Raising a lower bound a few operators at a time: one N–H σ bond and two lone pairs of triazene, with one electron removed

Triazene (H₃N₃, SMILES NN=N, with its heavy atoms numbered from the left). Bond lengths in Å: N3–H6 1.04. We keep 6 electrons in 4 localized RHF/6-31G orbitals, and freeze the other 18. Filled in the mean field: 1 = σ(N3–H6), 2 = sp(N2), 3 = sp(N3). Empty: 4 = σ*(N3–H6).

Let a_p and b_p remove an up and a down electron from orbital p, and E_pq = a_p†a_q + b_p†b_q. Then H = Σ h_pq E_pq + ½ Σ (pq|rs) (E_pq E_rs − δ_qr E_ps) is defined by these rounded integrals, with h_pq = h_qp and (pq|rs) = (qp|rs) = (rs|pq). Any others are set to zero. That can drop small repulsion integrals, apart from their mean field, which we add to h. With that and the rounding, this H is only a model of the active space. Energies are in millihartree.
h11 = −3114, h22 = −2560, h33 = −2938, h44 = −2115, h12 = 116, h13 = −191, h14 = −408, h23 = −58, h24 = 16, h34 = −8
(11|11) = 747, (11|22) = 278, (11|33) = 505, (11|44) = 670, (22|22) = 791, (22|33) = 309, (22|44) = 279, (33|33) = 775, (33|44) = 497, (44|44) = 653
(12|12) = 4, (13|13) = 27, (14|14) = 174, (24|24) = 13, (34|34) = 34
(11|12) = −10, (11|13) = 28, (11|14) = 50, (11|23) = 3, (11|24) = −37, (11|34) = 42, (22|12) = −4, (22|13) = −13, (22|14) = 47, (22|23) = −3, (22|24) = 67, (22|34) = −21, (33|12) = −16, (33|13) = 25, (33|14) = 144, (33|24) = −14, (33|34) = −16, (44|12) = −5, (44|13) = 17, (44|14) = 21, (44|23) = 2, (44|24) = −35, (44|34) = 32
(12|14) = −18, (12|34) = 3, (13|14) = 17, (13|34) = 24, (14|23) = 2, (14|24) = 5, (14|34) = −10, (24|34) = −4

Here we take one electron away, and keep the same orbitals and geometry.

E₀ is the lowest energy of this finite-basis H for N↑ = 3 up and N↓ = 2 down electrons. Write u_p = a_p†a_p and d_p = b_p†b_p for the occupations. ⟨H⟩ is linear in the moments, the expectation values of normal-ordered products, which make up the reduced density matrices (RDMs). As H is real, we can take the state to be real, so that a product and its adjoint have the same moment. Minimizing ⟨H⟩ over all values of the moments that meet a chosen set of necessary conditions is a semidefinite program, and gives a lower bound (the variational 2-RDM method, or bootstrap).

The N-representability conditions that we impose are:
- Sum rules: ⟨(N↑ − 3)X⟩ = ⟨(N↓ − 2)X⟩ = 0, where X is 1, a_p†a_q or b_p†b_q.
- Box bounds: a product of occupations has a moment between 0 and 1, and any other moment is within ±0.5.
- ⟨A†A⟩ ≥ 0 for each single operator A that is a product of one or two creators or annihilators.
- The square O†O has ⟨O†O⟩ ≥ 0 for every real combination O of the operators in a chosen basis, so that their moment matrix ⟨A†B⟩ is positive semidefinite. It has a block for each way of changing N↑ and N↓: a†a (with b†b and 1), a†b, b†a, aa, ba, bb, a†a†, a†b†, b†b†, a, b, a† and b†. Complete blocks give the P (pair), Q (hole pair) and G (particle–hole) conditions.

This H is small enough to diagonalize, so we do that first. To make a trial state, we take the main kets of the exact lowest state, and optimize and round their amplitudes. This trial state, which we don't normalize, gives an upper bound. In its kets, pq creates the singlet pair a_p†b_q† + a_q†b_p†, pp creates a_p†b_p†, and a lone p creates a_p†.
ψ = 200|11 22 3⟩ − 108|11 33 2⟩ − 97|22 33 1⟩ + 23|14 22 3⟩ − 14|22 44 3⟩ − 9|11 22 4⟩ + 9|33 44 2⟩ − 5|11 33 4⟩ + 4|11 34 2⟩ − 3|14 33 2⟩ + 3|22 34 1⟩ + 3|24 33 1⟩ − 2|22 33 4⟩
Its energy is U ≈ −10192.854, and its correlation energy, counted from the determinant of its most occupied natural orbitals, is 14.3. The orbitals hold 1.82, 1.81, 1.34 and 0.03 electrons. By the gap we mean U minus the lower bound, and by a gain or loss a rise or fall of the lower bound. We also solve with complete blocks beforehand, and use that bound and E₀ to judge our progress and decide when to stop.

We start with the operators that come nearest to annihilating ψ, those whose ⟨A†A⟩ in ψ is under 0.3 times its average over all states with this number and spin:
Block a†a: a1†a2, a1†a3, a1†a4, a2†a1, a2†a3, a2†a4, a3†a1, a3†a2, a3†a4, u4, b1†b4, b2†b4, b3†b4, d4
Block a†b: all but a4†b1, a4†b2 and a4†b3
Block b†a: b1†a4, b2†a4, b3†a4, b4†a4
Block aa: a4a1, a4a2, a4a3
Block ba: b4a1, b4a2, b4a3, b1a4, b2a4, b3a4, b4a4
Block bb: b4b1, b4b2, b4b3
Block a†b†: all but a4†b1†, a4†b2†, a4†b3† and a4†b4†
Block b†b†: b1†b2†, b1†b3†, b2†b3†
Block a: a4
Block b: b4
Block a†: all but a4†
The bound is then −11284.

At each step we look for single operators or small groups that would rule out the current minimizer, and shortlist them, mainly by cheap estimates that use ψ. We try each candidate by solving again, and keep the one that raises the bound most per operator. Those that we show or work through are picked afterwards: the winner, and a sample that favours large gains and violations. Choices are made before rounding, and ties or very near ties are broken arbitrarily. Gains, losses and computed bounds follow from the rounded gaps, so a very small gain or loss shows as zero. Moments, matrix entries, weights and other diagnostics are each rounded from unrounded values, so they can disagree in the last digits, or show as zero when small. Numbers are computed in floating point unless they are called proved. Proved bounds are rounded outwards, and the windows between them come from the printed numbers, as do percentages. By the minimizer we mean the optimal moments, taken near their analytic centre if they aren't unique.

The dual solution is a certificate: it writes ⟨H⟩ as the bound plus nonnegative terms, such as weighted squares. A term's slack is its value in ψ, so the slacks add up to the gap and show where the bound, or ψ, falls short. In a tight certificate, an operator's square can therefore have a large weight only if the operator nearly annihilates ψ. A certificate's split into squares isn't unique, so squares that we quote in different places can come from different splits.

Step 1. The gap is 1091. We try 50 candidates, and show 12.
Terms with most slack, taking at most one from each block: 348(0.5 + ⟨a1†b1†b4a4⟩) has 153; 146(0.5 − ⟨d2b1†b4⟩) has 64.
(a) The minimizer has ⟨a1†b3†b2a4⟩ = −0.5 (0.04 in ψ; coefficient 4 in ⟨H⟩, counting every term with this moment) and ⟨a1†b3†b1a4⟩ = −0.5 (0.04 in ψ; coefficient 34 in ⟨H⟩). For A = a4†b3, B = a1†b1 and C = a1†b2,
⟨A†A⟩ = ⟨d3⟩ − ⟨u4d3⟩ = 0
⟨A†B⟩ = −⟨a1†b3†b1a4⟩ = 0.5, ⟨B†B⟩ = ⟨d1⟩ − ⟨u1d1⟩ = 0
⟨A†C⟩ = −⟨a1†b3†b2a4⟩ = 0.5, ⟨B†C⟩ = ⟨b1†b2⟩ − ⟨u1b1†b2⟩ = 0, ⟨C†C⟩ = ⟨d2⟩ − ⟨u1d2⟩ = 0
So O = A − 0.7B − 0.7C has ⟨O†O⟩ = −1.4, against 0.45 in ψ.
Adding a4†b3 would constrain ⟨a3†b3†b4a4⟩, ⟨d3a1†a4⟩, ⟨a3†b3†b1a4⟩, ⟨d3a2†a4⟩ and 5 more, whose box-bound terms have slack 34 + 24 + 23 + 22 + 53 = 156. It gains 155.
(b) The minimizer has ⟨a1†b1†b2a4⟩ = 0.5 (0.00 in ψ; coefficient −36 in ⟨H⟩), ⟨b1†b2⟩ = −0.5 (−0.17 in ψ; coefficient 232 in ⟨H⟩), ⟨d1a1†a4⟩ = 0.5 (0.08 in ψ; coefficient 100 in ⟨H⟩), ⟨d1⟩ = 1, ⟨d2⟩ = 1, ⟨u1d1⟩ = 1, ⟨u1d2⟩ = 1, ⟨u4d1⟩ = 0 and ⟨u1b1†b2⟩ = −0.5. For O = a1†b1 + a1†b2 + 0.7 a4†b1,
⟨O†O⟩ = [⟨d1⟩ − ⟨u1d1⟩] + [⟨d2⟩ − ⟨u1d2⟩] + 0.49[⟨d1⟩ − ⟨u4d1⟩] + 2[⟨b1†b2⟩ − ⟨u1b1†b2⟩] − 1.4⟨d1a1†a4⟩ − 1.4⟨a1†b1†b2a4⟩ = 0.00 + 0.00 + 0.49 + 0.00 − 0.70 − 0.70 = −0.91, against 0.32 in ψ.
Adding a4†b1 would constrain ⟨a1†b1†b4a4⟩, ⟨d1a1†a4⟩, ⟨d1a2†a4⟩, ⟨d1a3†a4⟩ and 7 more, whose box-bound terms have slack 153 + 59 + 45 + 37 + 87 = 381. It gains 424.
Gains from other candidates: d1 → 211; b2†b1 and b4†b3 → 73; d2 → 249; b2†a1 → 43; b3†a1 → 122; b1a1, b2a1 and b3a1 → 526; b3a3 → 76; b3b2 → 32; a4†b1† → 190; a4†b2† → 160.
We keep a4†b1, which moves an electron from σ(N3–H6) to σ*(N3–H6) and flips its spin. To see why a1†b4 and a4†b1 go together, note that a1†b4|22 44 3⟩ = −a4†b1|11 22 3⟩. These kets have amplitudes −14 and 200 in ψ, so they cancel in a1†b4 − 0.07 a4†b1. Its square averages to 0.000034 in ψ, against 0.0044 for a1†b4 alone. The new certificate has a4†b1 in the square of a1†b4 − 0.41 a1†b1 + 0.27 a4†b4 − 0.17 a4†b1 + …, with weight 1010, and its cross terms with a4†b1 supply all of the coefficient 348 of ⟨a1†b1†b4a4⟩ in ⟨H⟩.

In tables, O combines the new operators, and perhaps some already in the basis, so that its square has a negative average at the minimizer.

Step 2. The gap is 667. We try 51 candidates, and show 9.
Terms with most slack: 146(0.5 − ⟨d2b1†b4⟩) has 64; 147(0.5 − ⟨d2a1†a4⟩) has 63.
The off-diagonal moments that lower the minimizer's energy most, relative to ψ, are ⟨d3a1†a4⟩ = −0.5 (0.01 in ψ; coefficient 288 in ⟨H⟩), ⟨d3b1†b4⟩ = −0.47 (0.01 in ψ; coefficient 240 in ⟨H⟩) and ⟨b1†b2⟩ = −0.5 (−0.17 in ψ; coefficient 232 in ⟨H⟩).
The minimizer has ⟨d3a2†a4⟩ = 0.5 (0.00 in ψ; coefficient −28 in ⟨H⟩), ⟨u2⟩ = 0.99, ⟨u4⟩ = 0.02, ⟨u2d3⟩ = 0.00, ⟨u4d3⟩ = 0.00 and ⟨a2†a4⟩ = 0.04. For O = b3†a4 + 0.4 b3†a2,
⟨O†O⟩ = [⟨u4⟩ − ⟨u4d3⟩] + 0.16[⟨u2⟩ − ⟨u2d3⟩] + 0.8[⟨a2†a4⟩ − ⟨d3a2†a4⟩] = 0.020 + 0.158 − 0.368 = −0.190, against 0.12 in ψ.
Adding b3†a2 would constrain ⟨d3a2†a4⟩, whose box-bound term has slack 22. It gains 23.
Other candidates:
add | O | ⟨O†O⟩ | in ψ | gain
a4†a2 | b2†b4 − b3†b4 + 0.7 a4†a2 | −0.91 | 0.50 | 46
d2 | b1†b4 − b2†b4 − 0.7 d2 | −0.90 | 0.30 | 242
a4†b2 | a4†b2 − 0.8 a1†b3 − 0.8 a2†b4 + 0.8 a3†b2 + 0.8 a3†b4 | −2.2 | 0.86 | 198
a4†b3 | a4†b3 − 0.7 a1†b3 + 0.7 a2†b3 | −1.4 | 0.34 | 166
b2†a2 | b2†a2 − b2†a4 | −1.1 | 0.17 | 47
b3a3 | b3a3 − b3a4 | −1.0 | 0.37 | 76
b3b2 | b4b1 + b3b2 | −1.0 | 0.16 | 32
b1†b4† | b1†b4† + b2†b3† | −1.0 | 0.16 | 32
We keep d2, which counts the down electrons in sp(N2). The new certificate has d2 in the square of a1†a4 + 0.99 b1†b4 − 0.8 a2†a4 − 0.26 d2 + …, with weight 285, and its cross terms with d2 supply 117 of the coefficient 134 of ⟨d2a2†a4⟩ in ⟨H⟩.

Step 3. The gap is 425. We try 51 candidates, and show 9.
(a) The minimizer has ⟨a2†b3†b4a4⟩ = 0.5 (0.00 in ψ; coefficient −8 in ⟨H⟩), ⟨a3†b3†b4a4⟩ = −0.5 (0.00 in ψ; coefficient 68 in ⟨H⟩), ⟨d3⟩ = 0.02 (0.34 in ψ), ⟨d4⟩ = 0.02, ⟨u2d4⟩ = 0.02, ⟨u3d4⟩ = 0.02, ⟨u4d3⟩ = 0.02 and ⟨d4a2†a3⟩ = 0.00. For O = a4†b3 + 0.7 a2†b4 − 0.7 a3†b4,
⟨O†O⟩ = [⟨d3⟩ − ⟨u4d3⟩] + 0.49[⟨d4⟩ − ⟨u2d4⟩] + 0.49[⟨d4⟩ − ⟨u3d4⟩] − 1.4⟨a2†b3†b4a4⟩ + 1.4⟨a3†b3†b4a4⟩ + 0.98⟨d4a2†a3⟩ = 0.00 + 0.00 + 0.00 − 0.70 − 0.70 + 0.00 = −1.40, against 0.34 in ψ.
Adding a4†b3 would constrain ⟨a3†b3†b4a4⟩, ⟨d3a1†a4⟩, ⟨a3†b3†b1a4⟩, ⟨d3a2†a4⟩ and 6 more, whose box-bound terms have slack 34 + 24 + 23 + 22 + 64 = 167. It gains 190.
(b) The minimizer has ⟨b1†b4†b3b2⟩ = −0.5 (0.01 in ψ; coefficient 6 in ⟨H⟩), ⟨d1b3†b4⟩ = −0.5 (−0.01 in ψ; coefficient 50 in ⟨H⟩), ⟨d3b1†b2⟩ = −0.5 (−0.17 in ψ; coefficient −32 in ⟨H⟩), ⟨d1d3⟩ = 0.01, ⟨d1d4⟩ = 0.00 and ⟨d2d3⟩ = 0. For O = b3b1 + b4b1 + b3b2,
⟨O†O⟩ = ⟨d1d3⟩ + ⟨d1d4⟩ + ⟨d2d3⟩ + 2⟨d1b3†b4⟩ + 2⟨d3b1†b2⟩ + 2⟨b1†b4†b3b2⟩ = 0.01 + 0.00 + 0.00 − 1.00 − 1.00 − 1.00 = −2.99, against less than 0.01 in ψ.
Adding b3b1 and b3b2 would constrain ⟨d1b3†b4⟩, ⟨d3b1†b2⟩, ⟨d3b2†b4⟩, ⟨b1†b4†b3b2⟩ and ⟨b1†b3†b4b2⟩, whose box-bound terms have slack 22 + 18 + 5 + 3 + 1 = 49. They gain 100, and separately they gain 24 and 8.
(c) The minimizer has ⟨d3a3†a4⟩ = 0.5 (−0.01 in ψ; coefficient −32 in ⟨H⟩) and ⟨u3d3⟩ = 0.01 (0.34 in ψ). For O = b3a3 − b3a4,
⟨O†O⟩ = ⟨u3d3⟩ + ⟨u4d3⟩ − 2⟨d3a3†a4⟩ = 0.01 + 0.02 − 1.00 = −0.97, against 0.37 in ψ.
Adding b3a3 would constrain ⟨a3†b3†b4a4⟩, ⟨a3†b3†b1a4⟩ and ⟨d3a3†a4⟩, whose box-bound terms have slack 34 + 23 + 18 = 75. It gains 94.
Gains from other candidates: u1 → 87; b2†b1 → 30; b2†b3 → 44; d3 → 89; b4†b3 → 67; a4†b1† → 118.
We keep a4†b3, which moves an electron from sp(N3) to σ*(N3–H6) and flips its spin. Note that a4†b3|22 33 1⟩ = −a4†b1|11 22 3⟩. These kets have amplitudes −97 and 200 in ψ, so they cancel in a4†b3 − 0.48 a4†b1. Its square averages to 0.23 in ψ, against 0.34 for a4†b3 alone. The new certificate has a4†b3 in the square of a4†b3 − 0.57 a3†b4 − 0.5 a4†b1 − 0.41 a3†b1 + …, with weight 59, and its cross terms with a4†b3 supply all of the coefficient 68 of ⟨a3†b3†b4a4⟩ in ⟨H⟩.

Step 4. The gap is 234.9. We try 44 candidates, and show 8.
Terms with most slack: 269(0.5 − ⟨d2b1†b3⟩) has 51; 74(0.5 + ⟨b1†b2⟩) has 25; 66(0.5 + ⟨u3b1†b2⟩) has 22.
Off the diagonal, the energy is lowered most by ⟨b1†b2⟩ = −0.5 (−0.17 in ψ; coefficient 232 in ⟨H⟩), ⟨b1†b3⟩ = 0.50 (0.31 in ψ; coefficient −382 in ⟨H⟩) and ⟨u3b1†b4⟩ = 0.00 (0.07 in ψ; coefficient 288 in ⟨H⟩).
The minimizer has ⟨a1†b2†b1a4⟩ = 0.5 (0.00 in ψ; coefficient −36 in ⟨H⟩), ⟨u1⟩ = 0.98, ⟨u4⟩ = 0.04, ⟨u1d1⟩ = 0.97 and ⟨u4d2⟩ = 0.02. For O = b1†a1 + b2†a4,
⟨O†O⟩ = [⟨u1⟩ − ⟨u1d1⟩] + [⟨u4⟩ − ⟨u4d2⟩] − 2⟨a1†b2†b1a4⟩ = 0.01 + 0.02 − 1.00 = −0.97, against 0.17 in ψ.
Adding b1†a1 would constrain ⟨a1†b2†b1a4⟩, whose box-bound term has slack 18. It gains 18.7.
Other candidates:
add | O | ⟨O†O⟩ | in ψ | gain
u3 | a2†a4 − 0.9 b3†b4 + 0.4 d2 − 0.3 u3 | −0.027 | 0.021 | 3.9
b1†b2 | a3†a4 + b1†b2 | −1.0 | 0.17 | 28.6
b2†b3 | b1†b4 − 0.8 b2†b3 | −0.61 | 0.078 | 11.0
a4†b2 | a4†b2 − 0.9 a2†b4 − 0.9 a3†b1 + 0.9 a3†b4 | −2.0 | 0.81 | 113.6
b1†b4† | b1†b4† + b2†b3† | −1.0 | 0.16 | 9.7
b1†, b2† | b1† − 0.8 b2† | −0.61 | 0.017 | 59.1
b1†, b3† | b1† + 0.5 b3† | −0.30 | 0.015 | 71.6
We keep a4†b2, which moves an electron from sp(N2) to σ*(N3–H6) and flips its spin. Note that a4†b3|11 33 2⟩ = −a4†b2|11 22 3⟩. These kets have amplitudes −108 and 200 in ψ, so they cancel in a4†b3 − 0.54 a4†b2. Its square averages to 0.19 in ψ, against 0.34 for a4†b3 alone. The new certificate has a4†b2 in the square of a4†b3 − 0.91 a4†b1 − 0.77 a4†b2 − 0.64 a1†b2 + …, with weight 72, and its cross terms with a4†b2 supply −110 of the coefficient −116 of ⟨b2†b3⟩ in ⟨H⟩.

Step 5. The gap is 121.3. We try 39 candidates, and show 10.
Off the diagonal, the energy is lowered most by ⟨b1†b2⟩ = −0.5 (−0.17 in ψ; coefficient 232 in ⟨H⟩), ⟨b1†b3⟩ = 0.50 (0.31 in ψ; coefficient −382 in ⟨H⟩) and ⟨u3b1†b4⟩ = 0.01 (0.07 in ψ; coefficient 288 in ⟨H⟩).
The minimizer has ⟨b1†b4†b3b2⟩ = −0.5 (0.01 in ψ; coefficient 6 in ⟨H⟩), ⟨d1d4⟩ = 0.00 and ⟨d2d3⟩ = 0. For O = b4b1 + b3b2,
⟨O†O⟩ = ⟨d1d4⟩ + ⟨d2d3⟩ + 2⟨b1†b4†b3b2⟩ = 0.00 + 0.00 − 1.00 = −1.00, against 0.16 in ψ.
Adding b3b2 would constrain ⟨d3b2†b4⟩ and ⟨b1†b4†b3b2⟩, whose box-bound terms have slack 5 + 3 = 8. It gains 9.2.
Other candidates:
add | O | ⟨O†O⟩ | in ψ | gain
u2 | a2†a4 − 0.9 b3†b4 + 0.4 d2 − 0.3 u2 | −0.029 | 0.021 | 3.5
b1†b2 | b1†b2 + b3†b4 | −1.0 | 0.18 | 8.1
b1†b3 | b1†b3 − b2†b4 | −1.0 | 0.17 | 76.0
b2†b3 | b1†b4 − 0.7 b2†b3 | −0.49 | 0.057 | 1.2
b3†b2 | b1†b4 + 0.6 b3†b2 | −0.37 | 0.27 | 6.2
b1†a2, b3†a2 | b1†a2 + 0.6 b3†a2 | −0.36 | 0.025 | 66.3
a4†b1†, a4†b3† | a4†b1† + 0.6 a4†b3† | −0.38 | 0.017 | 70.9
b1†b4† | b1†b4† + b2†b3† | −1.0 | 0.16 | 9.2
b1†, b3† | b1† + 0.6 b3† | −0.36 | 0.025 | 63.1
We keep b1†b3, which moves an electron from sp(N3) to σ(N3–H6). Note that b1†b3|22 33 1⟩ = −d2|11 22 3⟩. These kets have amplitudes −97 and 200 in ψ, so they cancel in b1†b3 − 0.48 d2. Its square averages to 0.040 in ψ, against 0.15 for b1†b3 alone. The new certificate has b1†b3 in the square of b3†b4 + 0.9 b1†b3 + 0.38 a3†a1 − 0.36 d2 + …, with weight 284.

Step 6. The gap is 45.3. We try 36 candidates.
As a check, we then solve for each operator not yet in block a†a, with these gains: the constant → 1.7; u1 → 1.7; u2 → 1.7; u3 → 1.7; a4†a1 → 7.0; a4†a2 → 0.0; a4†a3 → 0.0; d1 → 6.5; b1†b2 → 5.4; b2†b1 → 29.0; b2†b3 → 26.1; b3†b1 → 2.9; b3†b2 → 6.4; d3 → 6.0; b4†b1 → 4.3; b4†b2 → 3.0; b4†b3 → 1.2.
And for each not yet in block b†a: b1†a1 → 0.0; b1†a2 → 0.0; b1†a3 → 0.0; b2†a1 → 0.0; b2†a2 → 0.0; b2†a3 → 0.0; b3†a1 → 0.0; b3†a2 → 0.0; b3†a3 → 0.0; b4†a1 → 1.7; b4†a2 → 0.0; b4†a3 → 0.0.
And for each not yet in block bb: b2b1 → 6.8; b3b1 → 1.0; b3b2 → 4.9.
And for each not yet in block a†b†: a4†b1† → 0.6; a4†b2† → 0.4; a4†b3† → 0.1; a4†b4† → 3.0.
And for each not yet in block b†b†: b1†b4† → 4.9; b2†b4† → 1.0; b3†b4† → 6.8.
The best of these is also the best of our candidates. We keep b2†b1, which moves an electron from σ(N3–H6) to sp(N2).

Step 7. The gap is 16.27. We try 32 candidates, and show 9.
Slack in each block or other part of the certificate, leaving out any that rounds to zero: box bounds 7.0, a†a 3.7, a†b 3.6, bb 0.2, a†b† 1.6, b†b† 0.2.
Terms with most slack: 10(0.5 + ⟨d3b2†b4⟩) has 4.9; the square of b3†b4 + 0.92 b1†b4 + 0.91 b1†b3 + 0.84 a3†a1 + … with weight 130 has 2.2; 4.0(0.5 − ⟨b1†b2†b4b3⟩) has 2.1.
(a) The minimizer has ⟨d3b2†b4⟩ = −0.5 (−0.01 in ψ; coefficient −28 in ⟨H⟩), ⟨d2d3⟩ = 0.13 and ⟨d3d4⟩ = 0.01. For O = b4b3 − 0.9 b3b2,
⟨O†O⟩ = ⟨d3d4⟩ + 0.81⟨d2d3⟩ + 1.8⟨d3b2†b4⟩ = 0.01 + 0.11 − 0.90 = −0.78, against 0.11 in ψ.
Adding b3b2 would constrain ⟨d3b2†b4⟩, whose box-bound term has slack 4.9. It gains 5.54.
(b) The minimizer has ⟨b1†b2†b4b3⟩ = 0.5 (−0.02 in ψ; coefficient −4 in ⟨H⟩) and ⟨d1d2⟩ = 0.64. For O = b4b3 − 0.6 b2b1,
⟨O†O⟩ = ⟨d3d4⟩ + 0.36⟨d1d2⟩ − 1.2⟨b1†b2†b4b3⟩ = 0.01 + 0.23 − 0.60 = −0.36, against 0.25 in ψ.
Adding b2b1 would constrain ⟨b1†b2†b4b3⟩, whose box-bound term has slack 2.1. It gains 6.91.
Gains from other candidates: d1 and d3 → 7.00; b1†b2 → 6.28; b3†b2 → 6.55; d3 → 5.92; b1†b4† → 5.54; b1†b4† and b3†b4† → 7.90; b3†b4† → 6.91.
We keep b2b1, which takes a pair from σ(N3–H6) and sp(N2). Note that b4b2|14 22 3⟩ = −b2b1|11 22 3⟩ and b4b2|22 34 1⟩ = b2b1|11 22 3⟩. In ψ, |14 22 3⟩, |22 34 1⟩ and |11 22 3⟩ have amplitudes 23, 3 and 200, so they cancel in b4b2 + 0.1 b2b1. Its square averages to 0.0043 in ψ, against 0.010 for b4b2 alone. The new certificate has b2b1 in the square of b4b2 − 0.37 b4b1 − 0.15 b4b3 + 0.1 b2b1, with weight 132, and its cross terms with b2b1 supply −10 of the coefficient −38 of ⟨d1b2†b4⟩ in ⟨H⟩.

If a square averages to −v at the minimizer, forcing it up to zero should raise the bound by about kv²/2, where k is its stiffness. A new operator often gains more than that, since it allows other squares too. One extra solve gives the stiffness of every square: 1/k = gᵀ(∇²Φ)⁻¹g, where g is the gradient of that average with respect to the independent moments, and Φ = −μ Σ log det is the interior-point solver's barrier, summed over the blocks and scalar inequalities, at the central path's point with μ = gap/200. These estimates can be a poor guide, so we leave them out at steps where box bounds account for much of the gap, and out of a step's table, or its set of worked examples, if that has an estimate far above the gap.

Step 8. The gap is 9.36. We try 30 candidates, and show 9.
Terms with most slack: the square of b3†b4 + 0.91 b1†b3 + 0.9 a1†a4 + 0.88 a3†a1 + … with weight 117 has 2.1; the square of a1†b4 − 0.52 a1†b1 − 0.28 a4†b4 − 0.13 a4†b1 + … with weight 622 has 1.7.
(a) The minimizer has ⟨a1†b1†b4a4⟩ = −0.11 (−0.06 in ψ; coefficient 348 in ⟨H⟩) and ⟨d3d4⟩ = 0.010 (0.002 in ψ). For A = b1†b4, B = b3†b4, C = d2 and D = a4†a1,
⟨A†A⟩ = ⟨d4⟩ − ⟨d1d4⟩ = 0.0168
⟨A†B⟩ = −⟨d4b1†b3⟩ = −0.0001, ⟨B†B⟩ = ⟨d4⟩ − ⟨d3d4⟩ = 0.009
⟨A†C⟩ = ⟨d2b1†b4⟩ = 0.065, ⟨B†C⟩ = ⟨d2b3†b4⟩ = 0.033, ⟨C†C⟩ = ⟨d2⟩ = 0.78
⟨A†D⟩ = ⟨a1†b1†b4a4⟩ = −0.107, ⟨B†D⟩ = ⟨a1†b3†b4a4⟩ = −0.036, ⟨C†D⟩ = ⟨d2a1†a4⟩ = 0.08, ⟨D†D⟩ = ⟨u1⟩ − ⟨u1u4⟩ = 0.98
So O = A + 0.6B − 0.12C + 0.1D has ⟨O†O⟩ = −0.0070, against 0.0010 in ψ.
Adding a4†a1 would give the enlarged matrix the lowest eigenvalue −0.013, whose eigenvector's square has stiffness 27000, which suggests a gain of 2.3. It gains 4.04.
(b) The minimizer has ⟨b1†b2†b4b3⟩ = 0.06 (−0.02 in ψ; coefficient −4 in ⟨H⟩), ⟨d1d2⟩ = 0.64, ⟨d2d3⟩ = 0.14, ⟨d3d4⟩ = 0.01, ⟨d2b1†b3⟩ = 0.31 and ⟨d3b2†b4⟩ = −0.014. For O = b3b2 − 0.9 b4b3 + 0.5 b2b1,
⟨O†O⟩ = ⟨d2d3⟩ + 0.81⟨d3d4⟩ + 0.25⟨d1d2⟩ + 1.8⟨d3b2†b4⟩ − ⟨d2b1†b3⟩ − 0.9⟨b1†b2†b4b3⟩ = 0.140 + 0.008 + 0.160 − 0.025 − 0.310 − 0.054 = −0.081, against 0.0013 in ψ.
Adding b3b2 would give eigenvalue −0.043 and stiffness 320, so we expect 0.30. It gains 0.99.
Gains from other candidates: u3 → 1.76; b4†b3 → 0.75; b4†a1 → 0.32; a4†b2† → 0.46; a4†b3† → 0.17; a4†b4† → 0.91; b1†b4† and b3†b4† → 0.99.
We keep a4†a1, which moves an electron from σ(N3–H6) to σ*(N3–H6).

Step 9. The gap is 5.32. We try 30 candidates, and show 9.
Terms with most slack: the square of b1†b3 + 0.79 b3†b4 + 0.73 b1†b4 − 0.6 d2 + … with weight 170 has 1.1; the square of a1†b1 + 0.87 a3†b1 + 0.69 a4†b4 − 0.61 a2†b4 + … with weight 138 has 0.9; the square of a1†b4† − 0.99 a1†b1† − 0.44 a2†b2† − 0.43 a3†b1† + … with weight 293 has 0.6.
add | lowest eigenvector of the enlarged matrix | eigenvalue −v | eigenvector's square in ψ | k | kv²/2 | gain
u1 | 0.8 b3†b4 − 0.4 a2†a4 + 0.3 a3†a4 + 0.2 u1 + … | −0.0069 | 0.0045 | 23000 | 0.55 | 0.96
b1†b2 | 0.8 b1†b4 − 0.5 b3†b4 + 0.3 b1†b2 − 0.2 a3†a4 + … | −0.017 | 0.011 | 750 | 0.11 | 0.99
b4†b3 | 0.6 a1†a4 + 0.5 b1†b3 − 0.4 d2 + 0.1 b4†b3 + … | −0.0040 | 0.0028 | 54000 | 0.43 | 0.76
b3b1 | 0.7 b4b1 + 0.6 b3b1 − 0.3 b2b1 + 0.2 b4b2 + … | −0.019 | 0.0002 | 1600 | 0.29 | 0.65
b3b2 | 0.7 b3b2 − 0.6 b4b3 − 0.3 b4b1 + 0.3 b2b1 + … | −0.045 | 0.0002 | 350 | 0.35 | 1.10
a4†b1† | 0.5 a1†b3† − 0.4 a2†b2† + 0.4 a3†b2† − 0.2 a4†b1† + … | −0.0037 | 0.0015 | 17000 | 0.12 | 0.50
a4†b2† | 0.6 a2†b2† − 0.4 a2†b1† − 0.4 a1†b3† + 0.2 a4†b2† + … | −0.0043 | 0.0011 | 22000 | 0.20 | 0.62
b1†b4†, b3†b4† | 0.7 b1†b4† − 0.6 b1†b2† − 0.3 b2†b3† + 0.3 b3†b4† + … | −0.045 | 0.0002 | 350 | 0.35 | 1.10
b2†b4† | 0.8 b2†b3† − 0.5 b1†b3† − 0.2 b2†b4† + 0.1 b1†b2† | −0.0052 | 0.0023 | 30000 | 0.41 | 0.50
We keep b3b2, which takes a pair from sp(N2) and sp(N3). The new certificate has b3b2 in the square of b4b2 − 0.79 b3b2 − 0.28 b2b1 + 0.1 b4b3 + …, with weight 123.

Step 10. The gap is 4.22. We try 29 candidates, and show 9.
Slack by part: a†a 1.45, a†b 1.74, bb 0.29, a†b† 0.74.
add | eigenvector | −v | in ψ | k | kv²/2 | gain
1 | 0.6 b3†b4 − 0.5 a2†a4 + 0.5 a3†a4 + 0.1 + … | −0.0030 | 0.0020 | 62000 | 0.28 | 0.43
b1†b2, d3 | 0.6 b1†b2 + 0.5 d3 + 0.5 b2†b1 + 0.2 a1†a4 + … | −0.038 | 0.0042 | 630 | 0.45 | 1.39
b2†b3 | 0.7 b1†b3 − 0.7 b2†b3 − 0.09 b1†b4 + 0.07 d2 + … | −0.024 | 0.0032 | 1200 | 0.35 | 0.73
b3†b1 | 0.6 b2†b1 + 0.6 a3†a4 − 0.4 a2†a4 + 0.3 b3†b1 + … | −0.015 | 0.0011 | 3700 | 0.42 | 0.80
b3†b2, d3 | 0.6 b2†b1 + 0.6 d3 − 0.3 b3†b2 + 0.3 a3†a4 + … | −0.027 | 0.0013 | 1600 | 0.58 | 1.66
b4†b1 | 0.9 a1†a4 − 0.2 d2 − 0.2 b2†b1 + 0.1 b4†b1 + … | −0.0041 | 0.0012 | 88000 | 0.74 | 0.95
b3b1 | 0.7 b3b2 + 0.7 b3b1 + 0.1 b4b3 − 0.03 b2b1 + … | −0.029 | 0.0011 | 1100 | 0.46 | 0.87
a4†b1†, a4†b2† | 0.7 a4†b1† − 0.6 a4†b2† − 0.3 a1†b1† + 0.2 a1†b2† + … | −0.029 | 0.0017 | 1200 | 0.50 | 2.08
b1†b4†, b2†b4† | 0.8 b1†b4† − 0.6 b2†b4† + 0.1 b1†b2† + 0.03 b2†b3† + … | −0.029 | 0.0009 | 1100 | 0.46 | 0.87
We keep a4†b1† and a4†b2†. The operator a4†b2† − 1.1 a4†b1† puts an electron into the combination of orbitals φ2 − 1.1φ1 (where φ_p is orbital p), which already holds 0.99 down electrons. So its square averages to only 0.012 in ψ, against 0.19 for a4†b2† alone. The new certificate has a4†b2† in the square of a1†b4† + 0.85 a2†b2† + 0.77 a3†b4† − 0.65 a4†b1† + 0.59 a4†b2† + …, with weight 66, and its cross terms with a4†b2† supply 51 of the coefficient 232 of ⟨b1†b2⟩ in ⟨H⟩.

Step 11. The gap is 2.140. We try 25 candidates, and show 9.
Terms with most slack: the square of b1†b4 + 0.67 a1†a4 + 0.52 d4 − 0.46 a2†a4 + … with weight 387 has 0.7; the square of a2†b4 + 0.97 a3†b4 − 0.9 a1†b1 − 0.78 a3†b1 + … with weight 133 has 0.39; the square of a1†b4† − 0.93 a1†b1† − 0.74 a2†b2† − 0.47 a3†b1† + … with weight 254 has 0.32.
(a) The minimizer has ⟨a1†b3†b1a4⟩ = 0.039 (0.036 in ψ; coefficient 34 in ⟨H⟩) and ⟨a1†b1†b4a4⟩ = −0.069 (−0.060 in ψ; coefficient 348 in ⟨H⟩). For A = a1†a4, B = b1†b3 and C = b4†b1,
⟨A†A⟩ = ⟨u4⟩ − ⟨u1u4⟩ = 0.0134
⟨A†B⟩ = ⟨a1†b3†b1a4⟩ = 0.0393, ⟨B†B⟩ = ⟨d3⟩ − ⟨d1d3⟩ = 0.155
⟨A†C⟩ = ⟨a1†b1†b4a4⟩ = −0.069, ⟨B†C⟩ = 0, ⟨C†C⟩ = ⟨d1⟩ − ⟨d1d4⟩ = 0.84
So O = A − 0.3B + 0.08C has ⟨O†O⟩ = −0.0019, against 0.0011 in ψ.
Adding b4†b1 would give eigenvalue −0.0035 and stiffness 150000, so we expect 0.92. It gains 1.052.
(b) The minimizer has ⟨u3a1†a2⟩ = −0.0008 (−0.0001 in ψ; coefficient −32 in ⟨H⟩). For A = a1†a3† and B = a2†a3†,
⟨A†A⟩ = 1 − ⟨u1⟩ − ⟨u3⟩ + ⟨u1u3⟩ = 0
⟨A†B⟩ = −⟨a1†a2⟩ + ⟨u3a1†a2⟩ = −0.00054, ⟨B†B⟩ = 1 − ⟨u2⟩ − ⟨u3⟩ + ⟨u2u3⟩ = 0
So O = A + B has ⟨O†O⟩ = −0.0011, against 0 in ψ.
Adding a1†a3† and a2†a3† would give eigenvalue −0.00054 and stiffness 350000, so we expect 0.051. They gain 0.083.
(c) The minimizer has ⟨b1†b2†b4b3⟩ = 0.001 (−0.016 in ψ; coefficient −4 in ⟨H⟩), ⟨d1b2†b3⟩ = 0.3524 (0.347 in ψ; coefficient 6 in ⟨H⟩), ⟨d1d2⟩ = 0.645, ⟨d1d3⟩ = 0.1941, ⟨d3d4⟩ = 0.006 and ⟨d3b1†b4⟩ = 0.0079. For O = b3b1 + 0.8 b4b3 − 0.5 b2b1,
⟨O†O⟩ = ⟨d1d3⟩ + 0.64⟨d3d4⟩ + 0.25⟨d1d2⟩ − 1.6⟨d3b1†b4⟩ − ⟨d1b2†b3⟩ − 0.8⟨b1†b2†b4b3⟩ = 0.1941 + 0.0038 + 0.1613 − 0.0126 − 0.3524 − 0.0008 = −0.0066, against 0.00060 in ψ.
Adding b3b1 would give eigenvalue −0.0057 and stiffness 2400, so we expect 0.039. It gains 0.115.
Gains from other candidates: the constant → 0.039; u2 → 0.031; d1 and b3†b2 → 0.275; b3†b2 → 0.080; a4†b3† → 0.435; a4†b4† → 0.318.
We keep b4†b1, which moves an electron from σ(N3–H6) to σ*(N3–H6).

Step 12. The gap is 1.088. We try 23 candidates, and show 9.
Slack by part: a†a 0.41, a†b 0.37, bb 0.06, a†b† 0.25.
Terms with most slack: the square of a1†a4 + 0.8 b1†b4 − 0.53 a2†a4 − 0.35 a2†a1 + … with weight 361 has 0.22; the square of a3†b4 + 0.75 a2†b4 − 0.37 a3†b1 + 0.35 a3†b2 + … with weight 269 has 0.21.
add | eigenvector | −v | in ψ | k | kv²/2 | gain
u2 | 0.8 a1†a4 + 0.3 a2†a4 − 0.3 a3†a4 − 0.07 u2 + … | −0.00074 | 0.00033 | 570000 | 0.16 | 0.215
d1 | 0.8 a1†a4 + 0.3 a2†a4 + 0.3 b1†b4 − 0.07 d1 + … | −0.00069 | 0.00022 | 690000 | 0.16 | 0.244
b3†b1 | 0.6 b2†b1 + 0.5 a3†a4 + 0.3 b3†b1 + 0.3 b3†b4 + … | −0.0054 | 0.00065 | 9700 | 0.14 | 0.206
b3†b2 | 0.7 a1†a4 + 0.4 b1†b4 + 0.3 a2†a4 − 0.04 b3†b2 + … | −0.00067 | 0.00034 | 320000 | 0.072 | 0.153
d3 | 0.6 a1†a4 − 0.4 b3†b4 + 0.3 a2†a4 − 0.08 d3 + … | −0.00086 | 0.00048 | 320000 | 0.12 | 0.170
b3b1 | 0.7 b3b1 + 0.5 b4b2 − 0.3 b2b1 − 0.3 b4b3 + … | −0.0037 | 0.00025 | 7300 | 0.050 | 0.071
a1†a3†, a2†a3† | 0.7 a1†a3† + 0.7 a2†a3† | −0.00057 | 0 | 560000 | 0.091 | 0.118
a4†b3† | 0.5 a3†b1† + 0.5 a4†b2† + 0.4 a4†b3† − 0.4 a3†b2† + … | −0.0074 | 0.00040 | 4400 | 0.12 | 0.350
a4†b4† | 0.6 a1†b1† − 0.5 a1†b2† + 0.4 a1†b4† + 0.09 a4†b4† + … | −0.0019 | 0.00017 | 97000 | 0.18 | 0.251
We keep a4†b3†, which puts a pair into sp(N3) and σ*(N3–H6). The operator a4†b3† + 1.9 a4†b2† puts an electron into the combination of orbitals φ3 + 1.9φ2, which already holds 1.00 down electrons. So its square averages to only 0.0028 in ψ, against 0.65 for a4†b3† alone. The new certificate has a4†b3† in the square of a4†b1† + 0.85 a2†b4† − 0.77 a3†b3† + 0.73 a4†b3† + 0.46 a4†b2† + …, with weight 93, and its cross terms with a4†b3† supply −137 of the coefficient −382 of ⟨b1†b3⟩ in ⟨H⟩.

Step 13. The gap is 0.738. We try 24 candidates, and show 8.
Slack by part: a†a 0.32, a†b 0.18, bb 0.03, a†b† 0.21.
Terms with most slack: the square of a1†a4 + 0.69 b1†b4 − 0.51 a2†a4 + 0.37 b3†b4 + … with weight 433 has 0.20; the square of a1†b4† − 0.89 a1†b1† − 0.63 a3†b1† − 0.48 a2†b1† + … with weight 184 has 0.14.
add | eigenvector | −v | in ψ | k | kv²/2 | gain
u1 | 0.8 a1†a4 + 0.3 a2†a4 + 0.3 b1†b4 − 0.07 u1 + … | −0.00073 | 0.00016 | 640000 | 0.17 | 0.251
u3 | 0.8 a1†a4 + 0.3 b1†b4 + 0.3 a2†a4 − 0.07 u3 + … | −0.00070 | 0.00018 | 600000 | 0.15 | 0.233
d1 | 0.8 a1†a4 + 0.4 b1†b4 + 0.3 a2†a4 − 0.07 d1 + … | −0.00066 | 0.00010 | 750000 | 0.16 | 0.245
b3†b1 | 0.7 b2†b1 + 0.6 b3†b4 + 0.3 b2†b4 + 0.3 b3†b1 + … | −0.0021 | 0.00029 | 4500 | 0.010 | 0.033
b3†b2 | 0.7 a1†a4 + 0.4 b1†b4 + 0.3 a2†a4 − 0.04 b3†b2 + … | −0.00083 | 0.00020 | 340000 | 0.12 | 0.283
b3b1 | 0.7 b3b1 + 0.5 b4b2 − 0.3 b4b3 − 0.3 b2b1 + … | −0.0025 | 0.00028 | 3800 | 0.012 | 0.029
a4†b4† | 0.6 a1†b1† − 0.5 a1†b2† + 0.3 a1†b4† + 0.1 a4†b4† + … | −0.00095 | 0.00018 | 100000 | 0.045 | 0.070
b1†b4†, b2†b4† | 0.6 b1†b4† − 0.6 b2†b4† − 0.4 b1†b3† − 0.4 b1†b2† + … | −0.0017 | 0.00047 | 6600 | 0.010 | 0.028
We keep b3†b2, which moves an electron from sp(N2) to sp(N3).

With 14 operators added, the bound is −10193.309 and the gap is 0.455. We stop here, because little is left to gain in this way.

To judge what completing one block would gain, we can add up kv²/2 over the negative eigenvectors that it would have at the last minimizer:
block | lowest eigenvalue | Σ kv²/2 | gain
a†a | −0.0019 | 0.092 | 0.180
b†a | −0.00066 | 0.025 | 0.044
aa | 0.0009 | 0 | 0.000
ba | 0 | 0 | 0.000
bb | −0.0013 | 0.013 | 0.018
a†a† | −0.00061 | 0.033 | 0.066
a†b† | −0.00083 | 0.035 | 0.064
b†b† | −0.0013 | 0.013 | 0.018
Completing every block, which gives all of P, Q and G, would leave a gap of 0.260. Adding the T1 and T2 conditions as well, ⟨O†O + OO†⟩ ≥ 0 for every cubic O, would leave 0.222.

A cheaper search takes the candidate with the highest score per operator at each step, without trying the others. Let −v be the lowest eigenvalue that the candidate's block would have at the minimizer, and s the average in ψ of that eigenvector's square. From the same start, each score picks up to 13 operators, and stops sooner if it finds no candidate that fits. These are its picks, and the gap after each:
By the violation v: a4†b3 → 936; a4†b1 → 501; a4†b2 → 234.8; b3b2 → 181.1; b3b1 → 101.7; b2b1 → 22.05; a4†b2† → 10.95; a4†b1† → 9.56; b1†b3 → 7.31; a4†b3† → 6.35; a4†a1 → 3.83; d2 → 2.281; b4†b1 → 1.068.
By the relative violation v/(v + s): b3b2 → 1059; b3b1 → 966; b2b1 → 744; a4†b1† → 560; a4†b2† → 461; a4†b3† → 261.5; b1†b3 → 252.5; a4†b3 → 204.9; a4†b1 → 29.82; a4†b2 → 6.35; a4†b4† → 5.21; b4†b1 → 2.315; d1 → 2.064.
By their product v²/(v + s): a4†b3 → 936; a4†b1 → 501; a4†b2 → 234.8; b3b2 → 181.1; b3b1 → 101.7; b2b1 → 22.05; a4†b2† and a4†b3† → 9.66; a4†b1† → 9.56; d2 and b4†b1 → 2.919; a4†b4† → 1.830; b2†b1 → 0.996.
The search above left 0.738 after 13 operators.

The sum-of-squares certificate for the conditions that we chose, rounded to rational numbers and verified in exact arithmetic, proves E₀ ≥ −10193.309. These are some of its main squares:
weight | operator | slack
740 | a1†a4 + 0.35 b1†b4 − 0.22 a2†a1 − 0.17 d2 + … | 0.110
486 | a1†b4 + 0.5 a4†b4 − 0.38 a2†b1 + 0.22 a3†b1 + … | 0.017
228 | a1†b1† + 0.71 a3†b4† − 0.56 a4†b1† − 0.44 a2†b4† + … | 0.010
155 | b3b2 + 0.44 b2b1 − 0.39 b4b2 − 0.08 b4b3 | 0.034
132 | a3†b1 + 0.68 a2†b1 − 0.66 a2†b3 + 0.63 a3†b2 + … | 0.007
48 | a3†b4† + 0.76 a2†b4† + 0.65 a4†b2† + 0.64 a4†b1† + … | 0.013

With the trial state, we have proved −10193.309 ≤ E₀ ≤ −10192.853, a window of 0.456, or 3.2% of ψ's correlation energy. Our earlier diagonalization gave E₀ ≈ −10193.076, so the lower bound is off by 0.233 and the upper by 0.223.